Charge transfer with four strictly correlated electrons on 11 sites of a diamond lattice

A finite lattice model has four electrons, at most two per site. With coordinates in units of 1/√3, the sites are A (2,2,0), B (1,1,1), C (3,3,1), D (2,0,2), E (4,2,2), F (3,1,3), G (1,3,3), H (2,2,4), J (0,4,4), K (1,1,5), L (3,3,5). The Coulomb pair energy 36/r is rounded to w = 36, 22, 19, 16, 14, 13, 12 at squared distances r² = 1, 8/3, 11/3, 16/3, 19/3, 8, 9. A pair on one site has w = 50. For 0 ≤ x ≤ 0.6 the mean occupations are ρ = A 0.4, B 0.6 − x, C 0.6 − x, D 0.1 + x, E 0.4, F 0.3, G 0.4, H 0.2, J 0.5, K 0.5, L x. A plan is a mixture of configurations (lists of occupied sites) with these means, and V(x) is the least mean repulsion of any plan.

The pair energies are
   A  B  C  D  E  F  G  H  J  K  L
A 50 36 36 22 22 19 19 16 13 12 12
B    50 22 36 19 22 22 19 14 16 13
C       50 19 36 22 22 19 14 13 16
D          50 22 36 19 22 13 19 14
E             50 36 19 22 13 14 19
F                50 22 36 14 22 22
G                   50 36 36 22 22
H                      50 22 36 36
J                         50 19 19
K                            50 22
L                               50

Lower bounds. For a potential u on the sites, let c be the least of repulsion minus summed u over the 880 configurations. Averaging over a plan gives V(x) ≥ c + Σ u_i ρ_i(x), a line of slope u_D + u_L − u_B − u_C. Each u below is optimal at the stated x, and a configuration that attains c is in brackets.
1. At x = 0, u = (21, 25, 22, 22, 17, 19, 19, 21, 0, 9, 4) has c = 111 − 69 = 42 (ADEK) and Σuρ = 67.6 − 21x, so V ≥ 109.6 − 21x.
2. At x = 0.6, u = (0, 4, 2, 9, 7, 15, 17, 24, 2, 10, 10) has c = 108 − 36 = 72 (ADGL) and Σuρ = 29.4 + 13x, so V ≥ 101.4 + 13x.
3. Lines 1 and 2 cross at x ≈ 0.24, where u = (9, 13, 13, 16, 16, 24, 17, 22, 0, 8, 8) has c = 108 − 50 = 58 (ADGL) and Σuρ = 49.6 − 2x, so V ≥ 107.6 − 2x.
4. Lines 1 and 3 cross at x ≈ 0.11, where u = (13, 17, 14, 16, 13, 21, 17, 23, 0, 9, 6) has c = 108 − 52 = 56 (ADGL) and Σuρ = 52.8 − 9x, so V ≥ 108.8 − 9x.
5. Lines 2 and 3 cross at x ≈ 0.41, where u = (0, 5, 4, 8, 7, 16, 18, 23, 1, 9, 9) has c = 108 − 35 = 73 (ADGL) and Σuρ = 30.6 + 8x, so V ≥ 103.6 + 8x.
6. Lines 1 and 4 cross at x ≈ 0.07, where u = (17, 21, 18, 20, 15, 19, 17, 21, 0, 9, 4) has c = 111 − 61 = 50 (ADEK) and Σuρ = 59.4 − 15x, so V ≥ 109.4 − 15x.
7. Lines 3 and 4 cross at x ≈ 0.17, where u = (11, 15, 14, 16, 15, 23, 17, 23, 0, 9, 8) has c = 108 − 52 = 56 (ADGL) and Σuρ = 52.2 − 5x, so V ≥ 108.2 − 5x.
8. Lines 2 and 5 cross at x = 0.44, where u = (0, 5, 3, 9, 7, 16, 18, 24, 2, 10, 10) has c = 108 − 37 = 71 (ADGL) and Σuρ = 31.3 + 11x, so V ≥ 102.3 + 11x.

Upper bounds. At both ends, and wherever the highest line changes, a plan attains it:
x = 0: 0.3 AEGK + 0.3 BCFJ + 0.2 BCHJ + 0.1 ADEK + 0.1 BCGK costs 0.3·108 + 0.3·108 + 0.2·110 + 0.1·111 + 0.1·117 = 109.6.
Lines 1 and 6, x = 0.2/6 = 1/30: 0.3 AEGK + 0.3 BCFJ + 0.2 BCHJ + 1/15 ADEK + 1/30 ADGK + 1/30 BCKL + 1/30 BEGK + 1/30 CDGK costs 0.3·108 + 0.3·108 + 0.2·110 + (1/15)·111 + (1/30)·113 + (1/30)·102 + (1/30)·112 + (1/30)·114 = 108.9.
Lines 6 and 4, x = 0.6/6 = 0.1: 0.3 AEGK + 0.3 BCFJ + 0.1 ADHJ + 0.1 BCKL + 0.1 BEGK + 0.1 CDHJ costs 0.3·108 + 0.3·108 + 0.1·108 + 0.1·102 + 0.1·112 + 0.1·109 = 107.9.
Lines 4 and 7, x = 0.6/4 = 0.15: 0.25 AEGK + 0.2 BCFJ + 0.15 CDHJ + 0.1 ADGL + 0.05 AFJK + 0.05 BCFK + 0.05 BCKL + 0.05 BEGK + 0.05 BEHJ + 0.05 BEJK costs 0.25·108 + 0.2·108 + 0.15·109 + 0.1·108 + 0.05·99 + 0.05·117 + 0.05·102 + 0.05·112 + 0.05·109 + 0.05·95 = 107.45.
Lines 7 and 3, x = 0.6/3 = 0.2: 0.2 AEGK + 0.2 BCFJ + 0.2 CDHJ + 0.1 ADGL + 0.1 AFJK + 0.1 BEGK + 0.1 BEKL costs 0.2·108 + 0.2·108 + 0.2·109 + 0.1·108 + 0.1·99 + 0.1·112 + 0.1·103 = 107.2.
Lines 3 and 5, x = 4/10 = 0.4: 0.2 AFJL + 0.2 CDHJ + 0.2 DEGK + 0.1 ADGL + 0.1 AFJK + 0.1 BEGK + 0.1 BEKL costs 0.2·99 + 0.2·109 + 0.2·115 + 0.1·108 + 0.1·99 + 0.1·112 + 0.1·103 = 106.8.
Lines 5 and 8, x = 1.3/3 = 13/30: 4/15 DEGK + 1/6 AFJL + 1/6 CDHJ + 0.1 ADGL + 0.1 AFJK + 0.1 BEKL + 1/30 AGKL + 1/30 BEHJ + 1/30 BFJL costs (4/15)·115 + (1/6)·99 + (1/6)·109 + 0.1·108 + 0.1·99 + 0.1·103 + (1/30)·109 + (1/30)·109 + (1/30)·104 = 1606/15.
Lines 8 and 2, x = 0.9/2 = 0.45: 0.25 DEGK + 0.2 AFJL + 0.15 CDHJ + 0.1 ADGL + 0.1 AFJK + 0.1 BEKL + 0.05 BEHJ + 0.05 DGKL costs 0.25·115 + 0.2·99 + 0.15·109 + 0.1·108 + 0.1·99 + 0.1·103 + 0.05·109 + 0.05·118 = 107.25.
x = 0.6: 0.3 AFJL + 0.2 DEGK + 0.2 DEHJ + 0.2 DGKL + 0.1 ADKL costs 0.3·99 + 0.2·115 + 0.2·114 + 0.2·118 + 0.1·101 = 109.2.
Mixing neighbouring plans attains it in between, so V is exact throughout. Its greatest sag below its end-to-end chord is 2.53, and relative to that the largest gap was 102% with 2 lines, 18% with 3, 7.9% with 4 or 5, 3.4% with 6 and 0.79% with 7.

At a kink two potentials are optimal, so their difference stops a combination of counts n from fluctuating:
x | slope | in every optimal plan
1/30 | −21 → −15 | 2n(ABC) + n(DEG) = 4
0.1 | −15 → −9 | 3n(FHL) + 2n(GJK) + n(E) = 5, and also n(EFHL) = 1
0.15 | −9 → −5 | n(EFL) − n(AB) = 0
0.2 | −5 → −2 | n(EF) − n(CHK) − 2n(AB) = −2, and also n(DEF) = 1
0.4 | −2 → 8 | 10n(ACE) + 9n(BDF) = 19
13/30 | 8 → 11 | n(DHJKL) − n(C) = 2
0.45 | 11 → 13 | n(BCFG) = 1
For any bias b between −2 and 8, V(x) − bx is least at x = 0.4.